Ternary alloy on the diamond lattice: how to share the energy among clusters

The infinite diamond lattice has sites (0,0,0), (1,1,1), repeated with periods (2,2,0), (2,0,2) and (0,2,2), with metric R² = x² + y² + z². Each site holds an atom X, Y or Z. An X or Y has the energy −μ, and a pair of them has V, labelled by its symmetry class and species. Z has no energy.

class | R² | example | pairs per site
1 | 3 | (0,0,0) to (1,1,1) | 2
3 | 11 | (0,0,0) to (−3,1,1) | 6

Bound the ground-state energy per site, E₀, for (V₁_XX, V₁_YY, V₁_XY, V₃_XX, V₃_YY, V₃_XY, μ_X, μ_Y) = (6, −3, 3, 1, 1, −1, 3, 1), (6, 3, −4, −2, −1, 1, 10, 4) and (10, 6, −6, 1, 6, 5, 39, 47).

With θ and P the fractions of sites and of ordered pairs that hold those species, the energy per site is E = 2V₁_XX P₁_XX + 2V₁_YY P₁_YY + 4V₁_XY P₁_XY + 6V₃_XX P₃_XX + 6V₃_YY P₃_YY + 12V₃_XY P₃_XY − μ_X θ_X − μ_Y θ_Y. If a cluster's energy ε averages to E over its symmetry images, then E₀ ≥ min ε. Equal shares divide each coefficient by the number of such terms in the cluster. Optimized shares, from a linear program, move weight between terms that are congruent under the lattice's symmetries. Consistent marginals also allow differences of congruent products that are not in H, which average to zero too. Every bound is checked exactly on all states. The clusters need not be nested, and a site's letter also stands for its value.

sites | cluster | terms in θ_X, θ_Y, P₁_XX, P₁_YY, P₁_XY, P₃_XX, P₃_YY, P₃_XY | states up to symmetry
4 | a (2,−2,0), b (0,0,0), c (3,−1,1), d (1,1,1) | 4, 4, 2, 2, 4, 2, 2, 4 | 27
6 | a (1,−1,−1), b (2,−2,0), c (0,0,0), d (3,−1,1), e (1,1,1), f (2,0,2) | 6, 6, 6, 6, 12, 3, 3, 6 | 92
8 | a (1,−1,−1), b (3,1,−1), c (2,−2,0), d (0,0,0), e (3,−1,1), f (1,1,1), g (0,−2,2), k (2,0,2) | 8, 8, 6, 6, 12, 9, 9, 18 | 771

The 4-site cluster can be checked by hand. The table below lists its states up to symmetry, with their sums of the terms in θ_X, θ_Y, P₁_XX, P₁_YY, P₁_XY, P₃_XX, P₃_YY, P₃_XY, and their energies.
For (6, −3, 3, 1, 1, −1, 3, 1), equal shares for (θ_X, θ_Y, P₁_XX, P₁_YY, P₁_XY, P₃_XX, P₃_YY, P₃_XY) are (−3/4, −1/4, 6, −3, 3, 3, 3, −3), which gives ε₁ ≥ −29/4.
For (6, 3, −4, −2, −1, 1, 10, 4), equal shares are (−5/2, −1, 6, 3, −4, −6, −3, 3), which gives ε₂ ≥ −24.
For (10, 6, −6, 1, 6, 5, 39, 47), equal shares are (−39/4, −47/4, 10, 6, −6, 3, 18, 15), which gives ε₃ ≥ −137/4.

abcd | sums of its terms | 4ε₁ | 2ε₂ | 4ε₃
ZZZZ | 0, 0, 0, 0, 0, 0, 0, 0 | 0 | 0 | 0
ZZZX | 1, 0, 0, 0, 0, 0, 0, 0 | −3 | −5 | −39
ZZZY | 0, 1, 0, 0, 0, 0, 0, 0 | −1 | −2 | −47
ZZXX | 2, 0, 0, 0, 0, 0, 0, 0 | −6 | −10 | −78
ZZXY | 1, 1, 0, 0, 0, 0, 0, 0 | −4 | −7 | −86
ZZYY | 0, 2, 0, 0, 0, 0, 0, 0 | −2 | −4 | −94
ZXZX | 2, 0, 1, 0, 0, 0, 0, 0 | 18 | 2 | −38
ZXZY | 1, 1, 0, 0, 1, 0, 0, 0 | 8 | −15 | −110
ZXXZ | 2, 0, 0, 0, 0, 1, 0, 0 | 6 | −22 | −66
ZXXX | 3, 0, 1, 0, 0, 1, 0, 0 | 27 | −15 | −65
ZXXY | 2, 1, 0, 0, 1, 1, 0, 0 | 17 | −32 | −137
ZXYZ | 1, 1, 0, 0, 0, 0, 0, 1 | −16 | −1 | −26
ZXYX | 2, 1, 1, 0, 0, 0, 0, 1 | 5 | 6 | −25
ZXYY | 1, 2, 0, 0, 1, 0, 0, 1 | −5 | −11 | −97
ZYZY | 0, 2, 0, 1, 0, 0, 0, 0 | −14 | 2 | −70
ZYXX | 2, 1, 0, 0, 1, 0, 0, 1 | −7 | −14 | −89
ZYXY | 1, 2, 0, 1, 0, 0, 0, 1 | −29 | 3 | −49
ZYYZ | 0, 2, 0, 0, 0, 0, 1, 0 | 10 | −10 | −22
ZYYX | 1, 2, 0, 0, 1, 0, 1, 0 | 19 | −23 | −85
ZYYY | 0, 3, 0, 1, 0, 0, 1, 0 | −3 | −6 | −45
XXXX | 4, 0, 2, 0, 0, 2, 0, 0 | 60 | −20 | −52
XXXY | 3, 1, 1, 0, 1, 1, 0, 1 | 26 | −19 | −76
XXYY | 2, 2, 0, 0, 2, 0, 0, 2 | −8 | −18 | −100
XYXY | 2, 2, 1, 1, 0, 0, 0, 2 | −20 | 16 | 12
XYYX | 2, 2, 0, 0, 2, 1, 1, 0 | 40 | −48 | −136
XYYY | 1, 3, 0, 1, 1, 0, 1, 1 | −6 | −13 | −48
YYYY | 0, 4, 0, 2, 0, 0, 2, 0 | −4 | −8 | 4

For (6, −3, 3, 1, 1, −1, 3, 1), take species X where x + y − z ≡ 0 mod 8; species Z for 1; otherwise species Y (4-site cell). Its moments (θ_X, θ_Y, P₁_XX, P₁_YY, P₁_XY, P₃_XX, P₃_YY, P₃_XY) are (1/4, 1/2, 0, 3/8, 1/16, 0, 1/8, 3/16), so E₀ ≤ −17/4. The table gives a lowest state of each cluster under equal shares, and its lower bounds. Gaps, in brackets, are relative to the ordering energy (a uniformly random configuration’s energy minus this one’s), 2/3 + 17/4 = 59/12. An entry “same” repeats the bound to its left.

sites | lowest state | equal | optimized | marginals
4 | ZYXY | −29/4 (61%) | same | same
6 | ZXXYYY | −11/2 (25%) | same | same
8 | YXYYYYXY | −19/2 (107%) | −121/28 (1.5%) | −17/4

So E₀ = −17/4. On 8 sites equal shares pick YXYYYYXY, which, averaged over the cluster's symmetries, gives ⟨bʸ⟩ = 0 but ⟨aʸ⟩ = 1 (aˣ is 1 if a holds X, and otherwise 0), although these are congruent. On 8 sites optimized shares still allow ZZXXYYZY (3/14), ZYXXZZYX (1/7), ZYXXYYXY (3/7), ZYXYXYYZ (3/28) and YXYYYYXY (3/28), which give ⟨aˣbʸ⟩ = 3/28 but ⟨aʸbˣ⟩ = 5/28.

For (6, 3, −4, −2, −1, 1, 10, 4), take species Y where x + y − z ≡ 0, 5 mod 8; otherwise species X (4-site cell). Its moments are (1/2, 1/2, 1/8, 1/8, 3/8, 3/8, 3/8, 1/8), so E₀ ≤ −16. Gaps, in brackets, are relative to the ordering energy, −46/9 + 16 = 98/9.

sites | lowest state | equal | optimized | marginals
4 | XYYX | −24 (73%) | same | same
6 | XXYYXX | −58/3 (31%) | same | same
8 | XYYYXXXY | −19 (28%) | −210/13 (1.4%) | −16

So E₀ = −16. On 8 sites equal shares pick XYYYXXXY, which gives ⟨aʸkˣ⟩ = 1/2 but ⟨aˣgʸ⟩ = 0. On 8 sites optimized shares still allow XXXYYXXX (3/13), XXXYYXYX (6/13) and XYYYXXXY (4/13), which give ⟨aʸbˣcˣfʸ⟩ = 2/13 but ⟨aʸbʸcˣfˣ⟩ = 1/13.

For (10, 6, −6, 1, 6, 5, 39, 47), take species Y where x + y − z ≡ 0 mod 8; species Z for 5; otherwise species X (4-site cell). Its moments are (1/2, 1/4, 1/8, 0, 3/16, 3/8, 0, 1/16), so E₀ ≤ −109/4. Gaps, in brackets, are relative to the ordering energy, −148/9 + 109/4 = 389/36.

sites | lowest state | equal | optimized | marginals
4 | ZXXY | −137/4 (65%) | same | same
6 | ZXYZXY | −92/3 (32%) | same | same
8 | XZYYXXXY | −297/8 (91%) | −142/5 (11%) | −273/10 (0.46%)

So −273/10 ≤ E₀ ≤ −109/4. On 8 sites optimized shares still allow ZXXYZXYY (3/5), XZYYXXXY (1/5) and XZYYXXYY (1/5), which give ⟨aʸcˣdˣkˣ⟩ = 1/5 but ⟨aʸcˣdˣgˣ⟩ = 0.

The linear programs for the two largest clusters took 0.05 s on 6 sites and 0.3 s on 8 sites.